Critical couplings of the well r e^(−r) + 12e^(−4r), from Birman–Schwinger traces

In the continuum in three dimensions, H = −∇² − g v(r) (ħ = 1, mass ½), with v(r) = r e^(−r) + 12e^(−4r). Bound states with ℓ = 0 appear at couplings g₁ < g₂ < …. Bound the first two from the sums Tₙ = Σⱼ gⱼ⁻ⁿ, then repeat for v multiplied by e^(−r) and for v multiplied by r.

Bounds are rounded outwards (lower ones down, upper ones up). Percentages come from the printed numbers.

At zero energy the reduced radial function obeys f″ = −g v f. Starting from f(∞) = 1, it is regular when the Jost function D(g) = f(0) vanishes. In f = Σ(−g)ⁿfₙ, with f₀ = 1, each fₙ₊₁ is v fₙ integrated twice from infinity. With D = Σ(−g)ⁿdₙ:

v f₀ = r e^(−r) + 12e^(−4r)
f₁ = (2 + r)e^(−r) + 3e^(−4r)/4
d₁ = 2 + 3/4 = 11/4 = 2.75
v f₁ = (2r + r²)e^(−2r) + (24 + 51r/4)e^(−5r) + 9e^(−8r)
f₂ = (7/8 + r + r²/4)e^(−2r) + (291/250 + 51r/100)e^(−5r) + 9e^(−8r)/64
d₂ = 7/8 + 291/250 + 9/64 = 17437/8000 = 2.179625
v f₂ = (7r/8 + r² + r³/4)e^(−3r) + (21/2 + 3291r/250 + 351r²/100)e^(−6r) + (1746/125 + 10017r/1600)e^(−9r) + 27e^(−12r)/16
f₃ = (53/324 + 65r/216 + r²/6 + r³/36)e^(−3r) + (15473/36000 + 323r/750 + 39r²/400)e^(−6r) + (20479/108000 + 371r/4800)e^(−9r) + 3e^(−12r)/256
d₃ = 53/324 + 15473/36000 + 20479/108000 + 3/256 = 2059927/2592000 ≈ 0.7947249
d₄ ≈ 0.1651057, d₅ ≈ 0.02208649, d₆ ≈ 0.002058584

Decimals are shown rounded, and later steps use unrounded values. D is the determinant Π(1 − g/gⱼ) of a positive kernel, so T₁ = d₁, T₂ = d₁T₁ − 2d₂, and so on by Newton's identities:

T₂ = 121/16 − 17437/4000 = 12813/4000 = 3.20325
T₃ = 140943/16000 − 191807/32000 + 2059927/864000 = 224603/43200 ≈ 5.199144
T₄ ≈ 14.297645 − 6.981884 + 2.185494 − 0.660423 ≈ 8.840832
T₅ ≈ 15.18220, T₆ ≈ 26.13275

Positivity means Tₙ^(−1/n) < g₁ < Tₙ₋₁/Tₙ. By Bonferroni's inequalities, the first zero of D cut off at order n is a lower bound for odd n and an upper one for even n. A validated node count gives 0.58052467 < g₁ < 0.58052468, and brackets give each printed bound's relative error, from the middle of that interval.

n | Tₙ^(−1/n) | Tₙ₋₁/Tₙ | zero at order n
1 | 0.363 (37%) | none | 0.363 (37%)
2 | 0.558 (3.9%) | 0.859 (48%) | none
3 | 0.5772 (0.57%) | 0.617 (6.3%) | 0.563 (3.0%)
4 | 0.57993 (0.10%) | 0.5881 (1.3%) | 0.5821 (0.27%)
5 | 0.58040 (0.021%) | 0.5824 (0.32%) | 0.580441 (0.014%)
6 | 0.580500 (0.0043%) | 0.58097 (0.077%) | 0.5805281 (0.00059%)

Four traces also define a 2×2 Ritz problem, (T₁ − gT₂)(T₃ − gT₄) = (T₂ − gT₃)², or g² − 5.944365g + 3.133456 = 0. Its roots G₁ ≈ 0.58463 and G₂ ≈ 5.3597 give g₁ ≤ 0.5847, 1.8 times closer than T₃/T₄, and g₂ ≤ 5.36. Taking G₂⁻⁴ ≈ 0.00121 out of T₄ raises that trace's bound from 0.579931 to g₁ ≥ 0.579951, which removes 3.4% of its error. Taking G₁⁻² ≈ 2.9258 out of T₂ gives g₂ ≥ 1.89, which is 18% below the node count's g₂ ≈ 2.3126.

For v multiplied by e^(−r):
v f₀ = r e^(−2r) + 12e^(−5r)
f₁ = (1/4 + r/4)e^(−2r) + 12e^(−5r)/25
d₁ = 1/4 + 12/25 = 73/100 = 0.73
v f₁ = (r/4 + r²/4)e^(−4r) + (3 + 87r/25)e^(−7r) + 144e^(−10r)/25
f₂ = (7/512 + r/32 + r²/64)e^(−4r) + (699/8575 + 87r/1225)e^(−7r) + 36e^(−10r)/625
d₂ = 7/512 + 699/8575 + 36/625 ≈ 0.1527879
v f₂ = (7r/512 + r²/32 + r³/64)e^(−6r) + (21/128 + 31317r/68600 + 5067r²/19600)e^(−9r) + (8388/8575 + 27864r/30625)e^(−12r) + 432e^(−15r)/625
f₃ = (53/165888 + 65r/55296 + r²/768 + r³/2304)e^(−6r) + (312443/88905600 + 39199r/5556600 + 563r²/176400)e^(−9r) + (1682/214375 + 387r/61250)e^(−12r) + 48e^(−15r)/15625
d₃ = 53/165888 + 312443/88905600 + 1682/214375 + 48/15625 ≈ 0.01475188
d₄ ≈ 0.0008124452
T₂ = 5329/10000 − 16770001/54880000 = 12475551/54880000 ≈ 0.2273242
T₃ ≈ 0.16594665 − 0.11153517 + 0.04425564 ≈ 0.09866712
T₄ ≈ 0.07202700 − 0.03473239 + 0.01076887 − 0.003249781 ≈ 0.04481370
Then g² − 22.75159g + 45.01994 = 0, so 2.1735 ≤ g₁ ≤ 2.190 and, from T₂, 7.30 ≤ g₂ ≤ 20.6.

For v multiplied by r:
v f₀ = r²e^(−r) + 12r e^(−4r)
f₁ = (6 + 4r + r²)e^(−r) + (3/8 + 3r/4)e^(−4r)
d₁ = 6 + 3/8 = 51/8 = 6.375
v f₁ = (6r² + 4r³ + r⁴)e^(−2r) + (72r + 387r²/8 + 51r³/4)e^(−5r) + (9r/2 + 9r²)e^(−8r)
f₂ = (57/8 + 21r/2 + 27r²/4 + 2r³ + r⁴/4)e^(−2r) + (21429/12500 + 2997r/625 + 2547r²/1000 + 51r³/100)e^(−5r) + (63/2048 + 9r/64 + 9r²/64)e^(−8r)
d₂ = 57/8 + 21429/12500 + 63/2048 = 56768523/6400000 ≈ 8.870082
d₃ ≈ 5.375510, d₄ ≈ 1.820966
T₂ = 2601/64 − 56768523/3200000 = 73281477/3200000 ≈ 22.90046
T₃ ≈ 145.9904 − 56.54677 + 16.12653 ≈ 105.5702
T₄ ≈ 673.01004 − 203.12897 + 34.26888 − 7.28387 ≈ 496.8661
Then g² − 3.213070g + 0.6365982 = 0, so 0.211808 ≤ g₁ ≤ 0.21214 and, from T₂, 1.21 ≤ g₂ ≤ 3.01.

In these two cases node counts give g₁ ≈ 2.1754 and 0.211833, and g₂ ≈ 8.9424 and 1.4322, so g₂/g₁ goes from 3.98 to 4.11 and 6.76. Bargmann's 1/T₁ now falls short of g₁ by 37% and 26%, and T₂^(−1/2) by 3.6% and 1.4%.